Two-dimensional He, odd under reflection: a moment bootstrap for the energy, and which identities to add

Electrons 1 and 2 move in the xy plane around a fixed nucleus of charge 2. Their distances from it are a and b, and from each other u, and ∇ acts on the coordinates of both. E is the lowest level with orbital angular momentum 0 whose spatial wave function is odd under y → −y. In atomic units
  H = −∇²/2 + V, with V = −2/a − 2/b + 1/u.
A large variational calculation gives E ≈ −1.27364 (computed), and the continuum for this symmetry starts at −8/9 (the symmetry rules out s orbitals). The task is to prove a lower bound without a basis set.

The configurations are |a − b| ≤ u ≤ a + b. The cosines of the triangle's angles at 1, 2 and the nucleus are c₁ = (a² + u² − b²)/(2au), c₂ = (b² + u² − a²)/(2bu) and c = (a² + b² − u²)/(2ab). The Cartesian coordinates x₁, y₁, x₂, y₂ are measured from the nucleus. The lowest state is unique and has no nodes beyond those that its symmetry forces, so it is χ times a function of a, b and u that is symmetric in a and b, where χ = x₁y₂ − y₁x₂. As ∇²χ = 0, ∇²(χf) = χΔf, where Δf = ∇²f + 2∇χ·∇f/χ. Then
  |∇a|² = 1, |∇b|² = 1, |∇u|² = 2, ∇a·∇b = 0, ∇a·∇u = c₁, ∇b·∇u = c₂, Δa = 3/a, Δb = 3/b, Δu = 6/u.

Let ψ be the lowest state, ⟨X⟩ the mean of X with weight |ψ|², and g = ∇ ln(ψ/χ). For any function f, ⟨f(H − E)⟩ = 0, which after integrating by parts reads
  ⟨f|g|²/2 + f(V − E) − Δf/4⟩ = 0.
For any vector field Y, integrating by parts gives
  ⟨Y·g + div Y/2⟩ = 0,
where div includes the weight |χ|², so that div(h∇v) = ∇h·∇v + hΔv. Here Y and ∇f must stay bounded near the charges, have no jumps, and grow at most like a power, so that no boundary term is left. The bootstrap keeps a few of these identities, forgets that they come from a wave function, and allows any probability distribution of the configuration and of g that satisfies them. The bound is the lowest energy of any allowed distribution. An identity that this distribution already satisfies can't improve it alone. One that it violates may not either, if other distributions tie with it. To prove a bound, add the identities with multipliers, so that f and Y become sums, and κ multiplies the virial theorem, ⟨|g|²/2 − V′/2⟩ = 0, where V′ is the derivative of V with respect to a dilation, which multiplies each term by its degree in length. Completing the square in g gives
  ⟨f(V − E) − κV′/2 − Δf/4 + div Y/2 − |Y|²/(2(f + κ))⟩ ≤ 0, provided that f ≥ 0 and f + κ ≥ 0.
So if the function in these brackets is nowhere negative with E₀ in place of E, then (E − E₀)⟨f⟩ ≥ 0, and E ≥ E₀. “Proved” means that this was verified rigorously for all configurations by Bernstein subdivision. Proved bounds are rounded down, and the gaps and their percentages come from the bounds and E as printed. Limits are for ε → 0⁺, and a vanishing probability can still add to a mean that is large there. The distributions are rounded, so they meet even the kept identities only to within about 3% of their terms.

Each round scans a list of 25 simple identities for single additions, taking each f with its matching Y. It also looks for groups, by adding all the identities up to some degree and, if they gain, dropping the least useful in turn. It sets aside additions that gain too little, are numerically doubtful, or would bring more than 8 new identities or 20 in all. Of the rest it keeps the one with the largest estimate of ln(old gap/new gap)/(n + 1), even if another has a better bound. Here n is the number of identities added, and the gap is to the computed E. Any other additions shown are picked afterwards, and only if their bounds are worse and don't nearly tie. The tests on the distributions also come afterwards, and play no part in the choice.

Start with (1) and (2):
  (1) f = 1: ⟨|g|²⟩/2 − 2⟨1/a⟩ − 2⟨1/b⟩ + ⟨1/u⟩ − E = 0.
  (2) Y = ∇a + ∇b: ⟨∇a·g⟩ + ⟨∇b·g⟩ + 3⟨1/a⟩/2 + 3⟨1/b⟩/2 = 0.
With f = 1 and Y = 1.334∇a + 1.334∇b, E ≥ −1.78 is proved, which leaves a gap of 0.51 to the computed E.
The allowed distribution with the lowest energy is about this one (computed), which no wave function has:
  probability 1 at a = 1/ε + 2, b = 2, u = 1/ε (electron 1 far away, in line on the same side of the nucleus), with g = −1.33∇a − 1.33∇b
  probability 1.3ε at a = 2 + ε, b = ε, u = 2 (electron 2 at the nucleus, in line on the same side of the nucleus), with g = −1.33∇a − 1.33∇b

Round 1. Some of the candidate identities, tested on this distribution with E = −1.78:
  (3) Y = ∇u: ⟨∇u·g⟩ + 3⟨1/u⟩ = 0.
    Here the left side is 0 + 0 ≈ 0.00.
  (4) f = u: ⟨u|g|²⟩/2 − 3⟨1/u⟩/2 + 1 − 2⟨u/a⟩ − 2⟨u/b⟩ − E⟨u⟩ = 0.
    Here the left side tends to +∞.
  (5) Y = u∇a + u∇b: ⟨u∇a·g⟩ + ⟨u∇b·g⟩ + ⟨c₁ + c₂⟩/2 + 3⟨u/a⟩/2 + 3⟨u/b⟩/2 = 0.
    Here the left side tends to −∞.
  (6) The virial theorem, from ⟨[H, G]⟩ = 0 for the generator G of dilations: ⟨|g|²⟩/2 − ⟨1/a⟩ − ⟨1/b⟩ + ⟨1/u⟩/2 = 0.
    Here the left side is 1.77 + 0 − 1.80 + 0 ≈ −0.03.
  (7) f = a + b: ⟨(a + b)|g|²⟩/2 − 3⟨1/a⟩/4 − 3⟨1/b⟩/4 − 4 − 2⟨a/b⟩ + ⟨a/u⟩ − 2⟨b/a⟩ + ⟨b/u⟩ − E⟨a + b⟩ = 0.
    Here the left side tends to +∞.
  (8) Y = a∇b + b∇a: ⟨b∇a·g⟩ + ⟨a∇b·g⟩ + 3⟨a/b⟩/2 + 3⟨b/a⟩/2 = 0.
    Here the left side tends to −∞.
  (9) Y = a∇a + b∇b: ⟨a∇a·g⟩ + ⟨b∇b·g⟩ + 4 = 0.
    Here the left side tends to −∞.
Adding identities to those kept so far would give (computed):
  (3): no gain (meaning under about 1% of what is left to gain)
  (4) and (5): no gain
  (6): no gain
  (4), (5), (7) and (8): E ≥ −1.33
  (7), (8) and (9): E ≥ −1.45
Keep (4), (5), (7) and (8). Leaving one of them out would give, for example (computed):
  (4), (5) and (7) alone: no gain
  (4), (7) and (8) alone: E ≥ −1.44
With f = 1 + 0.18a + 0.18b + 0.59u and Y = (1.46 + 0.4b + 0.66u)∇a + (1.46 + 0.4a + 0.66u)∇b, E ≥ −1.333 is proved, which leaves a gap of 0.059.
The allowed distribution with the lowest energy is about this one (computed), which no wave function has:
  probability 0.53 at a = 1, b = 1, u = 2 (in line on opposite sides of the nucleus), with g = −1.25∇a − 1.25∇b
  probability 0.47 at a = 3.93, b = 0.99, u = 2.94 (in line on the same side of the nucleus), with g = −1.05∇a − 1.37∇b
  probability 0.13ε² at a = 1/ε² + 1/ε, b = 1/ε, u = 1/ε² (both far away, in line on the same side of the nucleus), with g = −0.857∇a − 1.38∇b

Round 2. Some of the candidate identities, tested on this distribution with E = −1.333:
  (3) as above.
    Here the left side is −1.17 + 1.27 ≈ 0.10.
  (10) f = a² + b²: ⟨(a² + b²)|g|²⟩/2 − 4 − 2⟨a²/b⟩ + ⟨a²/u⟩ − 2⟨a⟩ − 2⟨b²/a⟩ + ⟨b²/u⟩ − 2⟨b⟩ − E⟨a² + b²⟩ = 0.
    Here the left side tends to +∞.
  (11) Y = a²∇b + b²∇a: ⟨b²∇a·g⟩ + ⟨a²∇b·g⟩ + 3⟨a²/b⟩/2 + 3⟨b²/a⟩/2 = 0.
    Here the left side tends to −∞.
  (9) as above.
    Here the left side is −2.71 − 1.30 + 4.00 ≈ −0.01.
  (6) as above.
    Here the left side is 1.53 − 0.65 − 1.00 + 0.21 ≈ 0.09.
  (12) Y = a²∇a + b²∇b: ⟨a²∇a·g⟩ + ⟨b²∇b·g⟩ + 5⟨a⟩/2 + 5⟨b⟩/2 = 0.
    Here the left side tends to −∞.
Adding identities to those kept so far would give (computed):
  (3): no gain
  (9): no gain
  (6): E ≥ −1.324
  (10), (11) and (12): E ≥ −1.313
Keep (10), (11) and (12). Leaving one of them out would give, for example (computed):
  (10) and (11) alone: E ≥ −1.321
With f = 1 − 0.033a − 0.033b + 0.663u + 0.104a² + 0.104b² and Y = (1.32 + 0.15b + 0.69u + 0.09a² + 0.14b²)∇a + (1.32 + 0.15a + 0.69u + 0.14a² + 0.09b²)∇b, E ≥ −1.314 is proved, which leaves a gap of 0.040.
The allowed distribution with the lowest energy is about this one (computed), which no wave function has:
  probability 0.559 at a = 1.26, b = 1.26, u = 2.52 (in line on opposite sides of the nucleus), with g = −1.24∇a − 1.24∇b
  probability 0.32 at a = 3.11, b = 0.87, u = 2.24 (in line on the same side of the nucleus), with g = −1.16∇a − 1.38∇b
  probability 0.11 at a = 2.8, b = 2.8, u = 3.7 (83° apart as seen from the nucleus), with g = −1.24∇a − 1.24∇b
  probability 0.011 at a = 1.1, b = 0.05, u = 1.05 (in line on the same side of the nucleus), with g = −1.21∇a − 1.33∇b
  probability 0.05ε at a = 0.2 + ε, b = 0.2, u = ε (electrons 1 and 2 together), with g = −1.37∇a − 1.37∇b

Round 3. Some of the candidate identities, tested on this distribution with E = −1.314:
  (6) as above.
    Here the left side is 1.57 − 0.60 − 1.07 + 0.23 ≈ 0.13.
  (13) Y = u∇u: ⟨u∇u·g⟩ + 4 = 0.
    Here the left side is −4.00 + 4.00 ≈ 0.00.
  (3) as above.
    Here the left side is −1.49 + 1.36 ≈ −0.13.
Adding identities to those kept so far would give (computed):
  (6): E ≥ −1.303
  (13): no gain
  (3): no gain
Keep (6). With f = 1 − 0.03a − 0.03b + 0.93u + 0.123a² + 0.123b², Y = (1.871 + 0.21b + 0.97u + 0.1a² + 0.17b²)∇a + (1.871 + 0.21a + 0.97u + 0.17a² + 0.1b²)∇b and κ = 0.8, E ≥ −1.305 is proved, which leaves a gap of 0.031.
The allowed distribution with the lowest energy is about this one (computed), which no wave function has:
  probability 0.757 at a = 1.58, b = 1.58, u = 3.16 (in line on opposite sides of the nucleus), with g = −1.13∇a − 1.13∇b
  probability 0.24 at a = 4.24, b = 1.17, u = 3.07 (in line on the same side of the nucleus), with g = −1.04∇a − 1.3∇b
  probability 0.003 at a = 1.13, b = 0.02, u = 1.11 (in line on the same side of the nucleus), with g = −1.04∇a − 1.15∇b
  probability 0.16ε at a = 1.7 + ε, b = ε, u = 1.7 (electron 2 at the nucleus, in line on the same side of the nucleus), with g = −1.03∇a − 1.19∇b
  probability 0.11ε at a = 0.2 + ε, b = 0.2, u = ε (electrons 1 and 2 together), with g = −1.07∇a − 1.07∇b

Round 4. Some of the candidate identities, tested on this distribution with E = −1.305:
  (13) as above.
    Here the left side is −5.21 + 4.00 ≈ −1.21.
  (14) Y = a∇u + b∇u: ⟨(a + b)∇u·g⟩ + ⟨c₁ + c₂⟩/2 + 3⟨a/u⟩ + 3⟨b/u⟩ = 0.
    Here the left side is −5.07 + 0.76 + 2.21 + 1.48 ≈ −0.62.
  (15) Y = a²∇u + b²∇u: ⟨(a² + b²)∇u·g⟩ + 3⟨a²/u⟩ + 3⟨b²/u⟩ + ⟨ac₁⟩ + ⟨bc₂⟩ = 0.
    Here the left side is −7.33 + 6.03 + 2.13 + 2.22 + 0.92 ≈ 3.97.
  (3) as above.
    Here the left side is −1.65 + 1.29 ≈ −0.36.
  (16) f = au + bu: ⟨(au + bu)|g|²⟩/2 − ⟨c₁ + c₂⟩/2 − 3⟨a/u⟩/2 − 3⟨u/a⟩/4 − 3⟨b/u⟩/2 − 3⟨u/b⟩/4 + ⟨a⟩ − 2⟨au/b⟩ − 2⟨bu/a⟩ + ⟨b⟩ − 4⟨u⟩ − E⟨au + bu⟩ = 0.
    Here the left side is 15.2 − 0.8 − 1.1 − 1.3 − 0.7 − 1.9 + 2.2 − 11.4 − 5.2 + 1.5 − 12.5 + 15.1 ≈ −0.9.
  (17) Y = au∇b + bu∇a: ⟨bu∇a·g⟩ + ⟨au∇b·g⟩ + 3⟨au/b⟩/2 + 3⟨bu/a⟩/2 + ⟨ac₂⟩/2 + ⟨bc₁⟩/2 = 0.
    Here the left side is −5.17 − 8.34 + 8.57 + 3.89 + 0.09 + 0.74 ≈ −0.22.
  (18) Y = au∇a + bu∇b: ⟨au∇a·g⟩ + ⟨bu∇b·g⟩ + 4⟨u⟩ + ⟨ac₁⟩/2 + ⟨bc₂⟩/2 = 0.
    Here the left side is −7.5 − 5.4 + 12.5 + 1.1 + 0.5 ≈ 1.2.
Adding identities to those kept so far would give (computed):
  (13): E ≥ −1.3020
  (14): E ≥ −1.3022
  (15): E ≥ −1.3011
  (3): E ≥ −1.3007
  (16), (17) and (18): E ≥ −1.2959
Keep (16), (17) and (18). Leaving one of them out would give, for example (computed):
  (16) and (17) alone: E ≥ −1.2995
With f = 1 + 0.06a + 0.06b + 0.9666u + 0.0741a² + 0.03au + 0.0741b² + 0.03bu, Y = (1.973 + 0.33b + 1.054u + 0.005a² + 0.08au + 0.144b² − 0.005bu)∇a + (1.973 + 0.33a + 1.054u + 0.144a² − 0.005au + 0.005b² + 0.08bu)∇b and κ = 0.9, E ≥ −1.297 is proved, which leaves a gap of 0.023.
The allowed distribution with the lowest energy is about this one (computed), which no wave function has:
  probability 0.44 at a = 1.45, b = 1.45, u = 2.9 (in line on opposite sides of the nucleus), with g = −1.13∇a − 1.13∇b
  probability 0.28 at a = 2.46, b = 2.46, u = 3.48 (90° apart as seen from the nucleus), with g = −1.15∇a − 1.15∇b
  probability 0.14 at a = 1.46, b = 0.36, u = 1.1 (in line on the same side of the nucleus), with g = −1.03∇a − 1.2∇b
  probability 0.14 at a = 3.34, b = 1.25, u = 2.09 (in line on the same side of the nucleus), with g = −0.998∇a − 1.3∇b
  probability 0.44ε² at a = 1.4/ε, b = 0.4/ε, u = 1/ε (both far away, in line on the same side of the nucleus), with g = −0.677∇a − 1.46∇b
  probability 0.037ε at a = 7 + ε, b = ε, u = 7 (electron 2 at the nucleus, in line on the same side of the nucleus), with g = −0.953∇a − 1.3∇b
  probability 0.011ε² at a = ε + ε², b = ε, u = ε² (both at the nucleus, in line on the same side of the nucleus), with g = −1.04∇a − 1.04∇b

Round 5. Some of the candidate identities, tested on this distribution with E = −1.297:
  (3) as above.
    Here the left side is −1.38 + 1.31 ≈ −0.07.
  (19) Y = u²∇a + u²∇b: ⟨u²∇a·g⟩ + ⟨u²∇b·g⟩ + 3⟨u²/a⟩/2 + 3⟨u²/b⟩/2 + ⟨u(c₁ + c₂)⟩ = 0.
    Here the left side is −9.2 − 9.7 + 6.3 + 10.1 + 3.9 ≈ 1.4.
  (9) as above.
    Here the left side is −2.19 − 1.80 + 4.00 ≈ 0.01.
Adding identities to those kept so far would give (computed):
  (3): no gain
  (19): E ≥ −1.2915
  (9): no gain
Keep (19). With f = 1 + 0.076a + 0.076b + 0.865u + 0.0356a² + 0.004au + 0.0356b² + 0.004bu, Y = (1.776 + 0.345b + 0.91u − 0.02a² + 0.03au + 0.098b² − 0.07bu + 0.025u²)∇a + (1.776 + 0.345a + 0.91u + 0.098a² − 0.07au − 0.02b² + 0.03bu + 0.025u²)∇b and κ = 0.6, E ≥ −1.2919 is proved, which leaves a gap of 0.018.
One more round was tried, but did not end in a better proved bound.

With 14 identities, the gap is 3.6% of the first one, and 4.7% of the binding energy.